Bosons with pair hopping on the zigzag chain at filling 1

Each site of the infinite zigzag chain (short bonds join i to i + 1, and long bonds i to i + 2) holds any number of bosons, n = b†b. A site has 2 short bonds and 2 long bonds.
H = −Σ_short K_ij − 0.1 Σ_long K_ij + Σ u_i, with K_ij = b_i†b_j + (1/3)b_i†²b_j² + h.c. and u = (5/2)n(n − 1).
Bound e, the lowest energy per site at mean density ⟨n⟩ = 1.

Bounds and percentage ranges are rounded outwards (lower ends down, upper ends up), and the tail's coefficients down. Gaps and other percentages come from the printed numbers.

Anderson's bound writes H as a sum of overlapping cluster Hamiltonians h, each at least its lowest level. Single bonds need no chemical potential here. Each h conserves N = Σ n, so small N can be diagonalized (levels at or near the minimum are rounded down, to certified floors). For the tail of large N, h is bounded by a sum of one-site floors, since K_ij ≤ κ_i + κ_j with κ = (2/3)n + (1/3)n².
A short bond has h = −K₁₂ + (5/11)(u₁ + u₂). On |1, 1⟩, |2, 0⟩ (symmetrized) it is [0, −2; −2, 53/33]. For N = 0…3 the lowest levels are 0, −1, −1.3522, −0.818. For whole n the floor is (53/66)n² − (119/66)n ≥ 0.7n − 296/165 on each end, so h ≥ 0.7N − 592/165, which is at least −0.7879 from N = 4 on.
A long bond has 0.1 times the h of a short bond.
So e ≥ −1.3522 − 0.1353 ≥ −1.488.

For the star of bonds around a site, let h be 0.59u − 0.45n at the centre, plus the mean of 0.39u − 0.02n − K over its 2 short neighbours, plus the mean of 0.02u + 0.04n − 0.1K over its 2 long neighbours. For N = 0…7 the lowest levels are 0, −0.974, −1.423, −1.599, −1.6182, −1.6173, −1.593, −1.546, and none is below −1.478 from there to N = 23. For whole n the floor is (133/120)n² − (319/120)n ≥ 0.1n − 1.65 on the centre, (77/240)n² − 0.83084n ≥ 0.1n − 0.61001 on each of 2 tips and (1/120)n² − (23/600)n ≥ 0.1n − 43/75 on each of 2 tips, so h ≥ 0.1N − 4.0167, which is at least −1.6167 from N = 24 on. The stars add up to H with u replaced by u − 0.43n, so e ≥ 0.43 − 1.6182 ≥ −1.189.

Trial states bound e from above. The best Gutzwiller product of one-site states that was found has probabilities P(0), P(1), … ≈ 0.228, 0.571, 0.176, 0.023, 0.002, <0.001, … with |⟨b⟩| = 0.93. From its unrounded amplitudes, on-site energy 1.29 and hopping −2.215 give e ≤ −0.925. Products of clusters of 2 sites, holding 1/2 of the short bonds, give −0.969. Matrix-product states of bond dimension 2, 4, 8 and 12 give −1.046, −1.076, −1.079 and −1.080.

In the table, a cluster's bonds first have equal weights within a class, each with its share of its ends. Then each u, n and bond gets its own weight. The chemical potential is optimized for every entry. Sectors up to the listed N (lower for a row's smaller clusters) are certified one by one, on symmetric states, which hold the lowest level by Perron–Frobenius. A double star is a bond and every bond that touches it. A star's rim is the bonds among its tips. 'With all neighbours' adds every adjacent site, and all bonds among them. An asterisk means that the tail's floor is reached, so a higher N could do better. Gaps from the reweighted bounds to −1.080 are relative to T = 2.18, the size of the hopping energy in the matrix-product state.
clusters | sites | N ≤ | states in the largest sector | e ≥ (equal) | e ≥ (reweighted) | gap | seconds
bonds | 2, 2 | 24 | 13 | −1.488 | −1.488 | 19% | 0.3
triangles | 3 | 7 | 20 | −1.294 | −1.288 | 9.5% | 0.1
two triangles on one bond | 4 | 8 | 85 | −1.216 | −1.201 | 5.6% | 0.1
stars | 5 | 21 | 3718 | −1.202 | −1.188* | 5.0% | 3
stars with their rims | 5 | 12 | 924 | −1.178 | −1.159 | 3.6% | 0.9
6 consecutive sites | 6 | 15 | 7752 | −1.157 | −1.135 | 2.5% | 3
double stars | 6, 7 | 21 | 148148 | −1.153 | −1.124 | 2.0% | 200
triangles with all neighbours | 7 | 17 | 50556 | −1.143 | −1.121* | 1.9% | 25
bonds with all neighbours | 6, 7 | 17 | 50556 | −1.149 | −1.121* | 1.9% | 33
8 consecutive sites | 8 | 15 | 85272 | −1.135* | −1.120* | 1.8% | 35

For the 8 consecutive sites, leaving the weights of n, of u or of the bonds unoptimized gives −1.121, −1.132 or −1.131. With all weights free, also making equivalent sites agree on every P(n) up to n = 4 gives −1.118. Thus −1.118 ≤ e ≤ −1.080, and the Gutzwiller bound is too high by 7.1% to 8.9% of T.

With the hopping scaled by s, using reweighted 6 consecutive sites:
s | e ≥ | Gutzwiller e ≤ | its largest |⟨b⟩|
1/4 | −0.056 (limited by the tail) | 0.000 | 0
1/2 | −0.250 | −0.055 | 0.63
3/4 | −0.625 | −0.415 | 0.87
5/4 | −1.714 | −1.509 | 0.96
As e is concave in s, the true hopping energy at s = 1 is at least (−1.714 + 1.08)/0.25 = −2.536 and at most (−1.08 + 0.625)/0.25 = −1.82.